A sum of squares for a compass model in a field on an infinite comb

Each site has a spin ½ with Pauli matrices X, Y, Z, and a string is a product of these. H is the sum of h over all shifts of the site numbers by multiples of 2. Enclose the ground-state energy per cell, e₀, for
  (a) h = 2X₁X₂ + 2Z₁Z₃ − 2X₁ − X₂
  (b) h = −Z₁Z₂ − X₁X₃ − Y₁ − Y₂

Bounds are rounded outwards (lower ones down, upper ones up). Unless stated otherwise, percentages come from the rounded numbers as printed.

(a) Giving each term its own lowest eigenvalue, e₀ ≥ −7. The aim is to write the energy as a constant plus squares A†A, whose means cannot be negative. H is unchanged by shifts. Average the ground state over them, and write ≃ between operators that then have equal means. In A†A, two strings with real coefficients leave a cross term only if they commute, and a relative factor i reverses that. Take
  A₁ = 5 + 6Z₁Z₃ + X₂ + 2X₄ − 2iY₁Z₃ − iY₃Z₅ + 3iY₁X₂Z₃
    A₁†A₁ = 80 + 60Z₁Z₃ − 2X₂ + 20X₄ + 12Z₁X₂Z₃ + 24Z₁Z₃X₄ − 24X₁ − 12Z₁X₃Z₅ + 36X₁X₂ + 4X₂X₄ ≃ 80 + 60Z₁Z₃ + 18X₂ + 12Z₁X₂Z₃ + 24Z₁Z₃X₄ − 24X₁ − 12Z₁X₃Z₅ + 36X₁X₂ + 4X₂X₄
  A₂ = 6 + 3Z₁Z₃ + 3X₃X₄ − 6X₃ − 4X₄ + 2iY₃Z₅
    A₂†A₂ = 110 + 36Z₁Z₃ + 84X₃X₄ − 96X₃ − 84X₄ − 24Z₁Z₃X₄ + 12Z₁X₃Z₅ − 12Z₃X₄Z₅ + 24Z₃Z₅ ≃ 110 + 60Z₁Z₃ + 84X₁X₂ − 96X₁ − 84X₂ − 24Z₁Z₃X₄ + 12Z₁X₃Z₅ − 12Z₁X₂Z₃
Let W = A₁†A₁ + A₂†A₂, and compare it with the energy term by term:
operator | coefficient in W | in 60h
X₁X₂ | 36 + 84 = 120 | 120
Z₁Z₃ | 60 + 60 = 120 | 120
X₁ | −24 − 96 = −120 | −120
X₂ | 18 − 84 = −66 | −60
Z₁X₂Z₃ | 12 − 12 = 0 | 0
Z₁Z₃X₄ | 24 − 24 = 0 | 0
Z₁X₃Z₅ | −12 + 12 = 0 | 0
X₂X₄ | 4 | 0
1 | 80 + 110 = 190 | 0
So 60h ≃ W − 190 + 6X₂ − 4X₂X₄. As ⟨W⟩ ≥ 0 and no string's mean exceeds 1 in size, e₀ ≥ (−190 − 6 − 4)/60 = −10/3 ≥ −3.3334.

For an upper bound, start from the uniform mixture with X₁ = X₃ = 1, X₁X₂ = X₃X₄ = −1, repeated every four sites. With c = cos θ and s = sin θ, U = exp(iθG/2) has U†PU = cP + i·sPG if P anticommutes with G. Apply U, with all its repeats, in turn for
  G = Z₃Y₅, c₁ = 24/25, s₁ = −7/25
  G = Z₁Y₃, c₂ = 40/41, s₂ = −9/41
Only products of the fixed strings have nonzero means in the starting state, so ⟨X₁X₂⟩ = ⟨X₃X₄⟩ = −c₁c₂ = −192/205, ⟨Z₁Z₃⟩ = c₁s₂ = −216/1025, ⟨X₁⟩ = ⟨X₃⟩ = c₁c₂ = 192/205, ⟨X₂⟩ = ⟨X₄⟩ = −1, ⟨Z₃Z₅⟩ = s₁c₂ = −56/205. The terms of h and of its shift by 2 give e₀ ≤ [2·(−192/205) + 2·(−216/1025) − 2·(192/205) + 1 + 2·(−192/205) + 2·(−56/205) − 2·(192/205) + 1]/2 = −3311/1025 ≤ −3.2302.

Hence −3.3334 ≤ e₀ ≤ −3.2302, a gap of 3.2% of the trial energy's depth below the spectrum's mean (at 0). A ring of 12 sites gives −3.256 (uncertified). Of the unrounded lower bound's slack in that ring, in shares rounded to add up, the squares in turn hold 69%, 31%, and the leftover terms 0%.

(b) Term by term, e₀ ≥ −4. Average as before. Take
  A₁ = 9Z₁Z₂ − 4Y₂ + 10iZ₁X₂
    A₁†A₁ = 197 − 180Y₂ − 80Z₁Z₂
  A₂ = 10 − 4X₁X₃ − 4Z₃Z₄ − 2X₃X₅ − 7Y₃ − 2iZ₃X₅ + iY₃Z₄X₅ + X₁X₅
    A₂†A₂ = 191 − 84X₁X₃ − 76Z₃Z₄ − 84X₃X₅ − 132Y₃ + 36X₁X₅ + 2X₁Y₃X₅ ≃ 191 − 168X₁X₃ − 76Z₁Z₂ − 132Y₁ + 36X₁X₅ + 2X₁Y₃X₅
  A₃ = 6 − 2Z₁Z₂ − 2X₁X₃ − 4Y₁ − 3X₁X₅
    A₃² = 69 − 24Z₁Z₂ − 24X₁X₃ − 48Y₁ − 36X₁X₅ + 12X₃X₅ ≃ 69 − 24Z₁Z₂ − 12X₁X₃ − 48Y₁ − 36X₁X₅
Let W = A₁†A₁ + A₂†A₂ + A₃²:
operator | in W | in 180h
Z₁Z₂ | −80 − 76 − 24 = −180 | −180
X₁X₃ | −168 − 12 = −180 | −180
Y₁ | −132 − 48 = −180 | −180
Y₂ | −180 | −180
X₁X₅ | 36 − 36 = 0 | 0
X₁Y₃X₅ | 2 | 0
1 | 197 + 191 + 69 = 457 | 0
So 180h ≃ W − 457 − 2X₁Y₃X₅. Thus e₀ ≥ (−457 − 2)/180 = −2.55.

For an upper bound, take the state (unnormalized, with Z = 1 on ↑), repeated every two sites:
  7|↑↑⟩ + 5i|↑↓⟩ + (4 + 3i)|↓↑⟩ + (−4 + 6i)|↓↓⟩ on sites 1 and 2, with ⟨X₁⟩ = 116/151, ⟨Y₁⟩ = 82/151, ⟨Y₂⟩ = 142/151, ⟨Z₁Z₂⟩ = 51/151
A term's mean is the product of its parts' means in the blocks. This gives ⟨h⟩ = −51/151 − (116/151)·(116/151) − 82/151 − 142/151 ≤ −2.4113.

Hence −2.55 ≤ e₀ ≤ −2.4113, a gap of 5.8% of the trial energy's depth below the spectrum's mean (at 0). A ring of 12 sites gives −2.466. The squares hold 8%, 32%, 49%, and the leftover terms 11%.